CH⁶⁺ at a bond length of 0.4: a lower bound from the local energy, built term by term

An electron moves around two fixed nuclei on the z axis: A, of charge 6, at z = −0.2, and B, of charge 1, at z = 0.2. Its distances are a from A and b from B. E is the ground-state energy. In atomic units, without the constant Coulomb energy between A and B,
  H = −∇²/2 + V, with V = −6/a − 1/b.
A large variational calculation gives E ≈ −20.4806 (computed), and the continuum starts at 0. The task is to prove a lower bound without a basis set.

The configurations are |a − b| ≤ 0.4 ≤ a + b. Let c = (a² + b² − 0.16)/(2ab), the cosine of the angle between the directions to A and B. The lowest state is unique and has no nodes, so it is a function of a and b. With Δ = ∇²,
  |∇a|² = 1, |∇b|² = 1, ∇a·∇b = c, Δa = 2/a, Δb = 2/b.

The local energy of φ = exp(−S) is
  W = Hφ/φ = V + ΔS/2 − |∇S|²/2.
For any state ψ of this form, integration by parts gives ⟨ψ|H − W|ψ⟩ = ∫|∇ψ − ψ∇φ/φ|²/2 ≥ 0, so E ≥ inf W (Barta's inequality). Here S must be finite inside the region. It may have cusps, but no kink across a surface, which would add a delta function to W. W is concave in the coefficients of S, so optimizing them is a convex problem with one constraint for each configuration, and only a few constraints are active. Adding a multiple of f to S changes W at the rate Δf/2 − ∇S·∇f. It can raise the best bound by at most its coefficient times the sum of these rates, weighted by the active constraints' Lagrange multipliers. Limits are for ε → 0⁺. Where W diverges, the constraint is that its leading coefficient is not negative, and the rates are those of that coefficient. The rates use the printed coefficients. Multipliers and optimized values are only computed. The multipliers add up to 1, apart from those where W diverges, and negligible ones are left out. “Proved” means that W ≥ the bound, with its denominators cleared, was verified rigorously for all configurations by Bernstein subdivision. Proved bounds are rounded down, and the gaps and their percentages come from the bounds and E as printed.

Start with S = αa + βb, for which
  W = (α − 6)/a + (β − 1)/b − α²/2 − β²/2 − αβc.
With β = 1 and α = 6, E ≥ −24.5 is proved, which leaves a gap of 4.0 to the computed E.
At the optimum, the active constraints are:
  (1) a = 0.2, b = 0.6 (on the axis, on the side of A): W = −α²/2 − αβ − β²/2 + 5α + 5β/3 − 95/3, multiplier 1
  (2) a = 0.4 + ε, b = ε (at B): εW → β − 1, multiplier 5.3
  (3) a = ε, b = 0.4 + ε (at A): εW → α − 6, multiplier 2
Constraint (1) lies on a = b − 0.4, where
  W = (β − 1)/b − (α + β)²/2 + 5(α − 6)/(5b − 2).

Each new term comes from a scan of simple ones, with constants sized from the variational wave function. Every candidate in turn is added, with all the coefficients roughly optimized, and one is picked by how much of the gap it closes, with a penalty for a long Δf. The other candidates shown are sampled afterwards, favouring those that gain, but leaving out any that beat it or nearly tie. Pairs of the candidates shown are tried too, though some may be skipped. A pair is kept only if it looks clearly better than those tried that include the term picked and have no tiny coefficient. The search also tries dropping a term that it added earlier, or changing any constant in it. These tries are reported only when they are adopted.

Round 1. About 55 candidates are tried for a term γf, including these:
  f = (a − b)⁴, Δf = 8(a − b)³/a − 8(a − b)³/b + 24(1 − c)(a − b)².
  f = ab, Δf = 2a/b + 2b/a + 2c. It makes ε²W → −2γ² at a = 1/ε + 0.4, b = 1/ε, so γ = 0.
  f = ln(0.2 + b), Δf = 2/(b(0.2 + b)) − 1/(0.2 + b)².
  f = ln(0.6 − a + b), Δf = −2/(a(0.6 − a + b)) + 2/(b(0.6 − a + b)) + 2(c − 1)/(0.6 − a + b)².
  f = a²/(0.3 + a), Δf = 6/(0.3 + a) − 6a/(0.3 + a)² + 2a²/(0.3 + a)³.
One more from the sample is left out, because its weighted sum of rates is unreliable.
With all the coefficients optimized again:
  f | rates at (1), (2), (3) | weighted sum | best γ | bound
  (a − b)⁴ | −0.85, −0.26, −0.26 | −2.7 | −1.7 | −21.6
  ln(0.2 + b) | −7.4, 5, 0 | 19 | no gain (meaning under about 1% of what is left to gain)
  ln(0.6 − a + b) | −3.3, 5, −1 | 21 | 0.38 | −20.6
  a²/(0.3 + a) | −0.56, 0, 0 | −0.56 | no gain
Keep ln(0.6 − a + b), so that S = αa + βb + γ ln(0.6 − a + b).
With γ = 0.374, β = −0.19 and α = 6.406, E ≥ −20.644 is proved, which leaves a gap of 0.16.
At the optimum, the active constraints are:
  (1) a = 0.143, b = 0.449 (on the side of A): multiplier 0.77
  (2) a = 0.36, b = 0.23 (on the side of B): multiplier 0.23

Round 2. About 50 candidates are tried for a term δf, including these:
  f = a²/(1 + a), Δf = 6/(1 + a) − 6a/(1 + a)² + 2a²/(1 + a)³.
  f = ln(1 + a² + b²), Δf = 4(79 + 25a² + 25b²)/(25(1 + a² + b²)²).
  f = ln(1 + a), Δf = 2/(a(1 + a)) − 1/(1 + a)².
  f = a²/(0.3 + a).
  f = ln(0.6 + a − b), Δf = 2/(a(0.6 + a − b)) − 2/(b(0.6 + a − b)) + 2(c − 1)/(0.6 + a − b)².
  f = ln(0.2 + a + b), Δf = 2/(a(0.2 + a + b)) + 2/(b(0.2 + a + b)) − 2(1 + c)/(0.2 + a + b)².
With all the coefficients optimized again:
  f | rates at (1), (2) | weighted sum | best δ | bound
  a²/(1 + a) | 0.88, −0.94 | 0.46 | 0.096 | −20.611
  ln(1 + a² + b²) | 0.81, 0.78 | 0.80 | 0.15 | −20.551
  ln(1 + a) | 0.40, −2.4 | −0.24 | −0.18 | −20.609
  a²/(0.3 + a) | 1.5, −2.0 | 0.70 | 0.052 | −20.616
  ln(0.6 + a − b) | 0.088, −9.7 | −2.2 | −0.0011 | −20.641
  ln(0.2 + a + b) | −2.4, −1.7 | −2.2 | −0.058 | −20.516
Keep ln(0.2 + a + b), so that S = αa + βb + γ ln(0.6 − a + b) + δ ln(0.2 + a + b).
With δ = −0.058, γ = 0.37, β = −0.1077 and α = 6.469, E ≥ −20.518 is proved, which leaves a gap of 0.037.
At the optimum, the active constraints are:
  (1) a = 0.2, b = 0.51 (on the side of A): multiplier 0.52
  (2) a = 0.42, b = 0.295 (on the side of B): multiplier 0.36
  (3) a = 0.0465, b = 0.3535 (between A and B, on the side of A): multiplier 0.12
Constraint (3) lies on a = 0.2 + 0.5ℓ, b = 0.2 − 0.5ℓ for some ℓ, where
  W = 10(3α + 5δ − 18)/(3(2 + 5ℓ)) − 50γ/((2 + 5ℓ)(3 − 5ℓ)) + 10(3β + 5δ − 3)/(3(2 − 5ℓ)) + 50γ/((2 − 5ℓ)(3 − 5ℓ)) − 50γ/(3 − 5ℓ)² − (α − β − 10γ/(3 − 5ℓ))²/2.

Round 3. About 45 candidates are tried for a term ηf, including these:
  f = ln(0.1 + b²), Δf = 6/(0.1 + b²) − 4b²/(0.1 + b²)².
  f = a²/(0.1 + a), Δf = 6/(0.1 + a) − 6a/(0.1 + a)² + 2a²/(0.1 + a)³.
  f = (a − b)²/(0.2 + (a − b)²), Δf = 2(4 − 135a² + 270ab − 135b² + 125a⁴ − 500a³b + 750a²b² − 500ab³ + 125b⁴)/(5ab(1 + 5a² − 10ab + 5b²)³).
  f = (a − b)⁶, Δf = 12(a − b)⁵/a − 12(a − b)⁵/b + 60(1 − c)(a − b)⁴.
  f = ln(0.2 + (a − b)²), Δf = 4(a − b)/(a(0.2 + (a − b)²)) − 4(a − b)/(b(0.2 + (a − b)²)) + 4(1 − c)/(0.2 + (a − b)²) + 8(a − b)²(c − 1)/(0.2 + (a − b)²)².
  f = ln(0.1 + a), Δf = 2/(a(0.1 + a)) − 1/(0.1 + a)².
  f = (a − b)⁵, Δf = 10(a − b)⁴/a − 10(a − b)⁴/b + 40(1 − c)(a − b)³.
With all the coefficients optimized again:
  f | rates at (1), (2), (3) | weighted sum | best η | bound
  ln(0.1 + b²) | −8.02, 1.74, 26.5 | −0.36 | no gain
  a²/(0.1 + a) | −0.661, −3.30, 11.6 | −0.14 | no gain
  (a − b)²/(0.2 + (a − b)²) | −2.2, −0.67, −13 | −2.9 | −0.0022 | −20.511
  (a − b)⁶ | 0.066, 0.0035, 0.42 | 0.086 | 0.035 | −20.514
  ln(0.2 + (a − b)²) | −1.8, 0.061, −10 | −2.1 | −0.0044 | −20.508
  ln(0.1 + a) | −9.4, −8.6, 84 | 2.1 | no gain
  (a − b)⁵ | −0.13, 0.018, −0.84 | −0.16 | −0.019 | −20.514
Keep ln(0.2 + (a − b)²), so that S = αa + βb + γ ln(0.6 − a + b) + δ ln(0.2 + a + b) + η ln(0.2 + (a − b)²).
With η = −0.0044, δ = −0.059, γ = 0.35, β = −0.076 and α = 6.4387, E ≥ −20.509 is proved, which leaves a gap of 0.028.
At the optimum, the active constraints are:
  (1) a = 0.293, b = 0.417 (on the side of A): multiplier 0.679
  (2) a = 0.411, b = 0.301 (on the side of B): multiplier 0.22
  (3) a = 0.17, b = 0.54 (on the side of A): multiplier 0.06
  (4) a = 0.015, b = 0.385 (between A and B, on the side of A): multiplier 0.04
  (5) a = 0.15, b = 0.25 (between A and B, on the side of A): multiplier 0.001

Round 4. About 45 candidates are tried for a term ζf, including these:
  f = ln(0.45 + a − b), Δf = 2/(a(0.45 + a − b)) − 2/(b(0.45 + a − b)) + 2(c − 1)/(0.45 + a − b)².
  f = ab/(0.05 + ab), Δf = −4(4 − 75a² − 80ab − 75b² + 500a³b + 500ab³)/(5ab(1 + 20ab)³).
  f = (a − b)²/(0.2 + (a − b)²).
  f = ln(0.9 + a − b), Δf = 2/(a(0.9 + a − b)) − 2/(b(0.9 + a − b)) + 2(c − 1)/(0.9 + a − b)².
  f = ln(0.3 + a² + b²), Δf = 8(53 + 50a² + 50b²)/(3 + 10a² + 10b²)².
With all the coefficients optimized again:
  f | rates at (1), (2), (3), (4), (5) | weighted sum | best ζ | bound
  ln(0.45 + a − b) | −13, −8.9, 22, 340, −40 | 4.1 | 0.00024 | −20.5077
  ab/(0.05 + ab) | −4.8, −4.2, −8.2, 320, 3.9 | 8.1 | no gain
  (a − b)²/(0.2 + (a − b)²) | 6.1, 0.26, −4.6, −73, 22 | 1.0 | 0.0065 | −20.5066
  ln(0.9 + a − b) | −3.9, −4.5, 5.8, 92, −14 | 0.38 | 0.021 | −20.5018
  ln(0.3 + a² + b²) | −2.0, −3.3, −5.8, 22, 18 | −1.5 | no gain
Keep ln(0.9 + a − b), so that S = αa + βb + γ ln(0.6 − a + b) + δ ln(0.2 + a + b) + η ln(0.2 + (a − b)²) + ζ ln(0.9 + a − b).
With ζ = 0.02, η = −0.015, δ = −0.059, γ = 0.275, β = 0.0601 and α = 6.301, E ≥ −20.503 is proved, which leaves a gap of 0.022.
The search went further, but those steps are left out, as each gained little or was not proved.

In all, S = 6.301a + 0.0601b + 0.275 ln(0.6 − a + b) − 0.059 ln(0.2 + a + b) − 0.015 ln(0.2 + (a − b)²) + 0.02 ln(0.9 + a − b)
gives E ≥ −20.503. The gap is 0.56% of the first one, and 0.11% of the binding energy. Optimized, all the terms give −20.502, and leaving out one that was added earlier would give:
  without ln(0.6 − a + b): −20.74
  without ln(0.2 + a + b): −20.629
  without ln(0.2 + (a − b)²): −20.514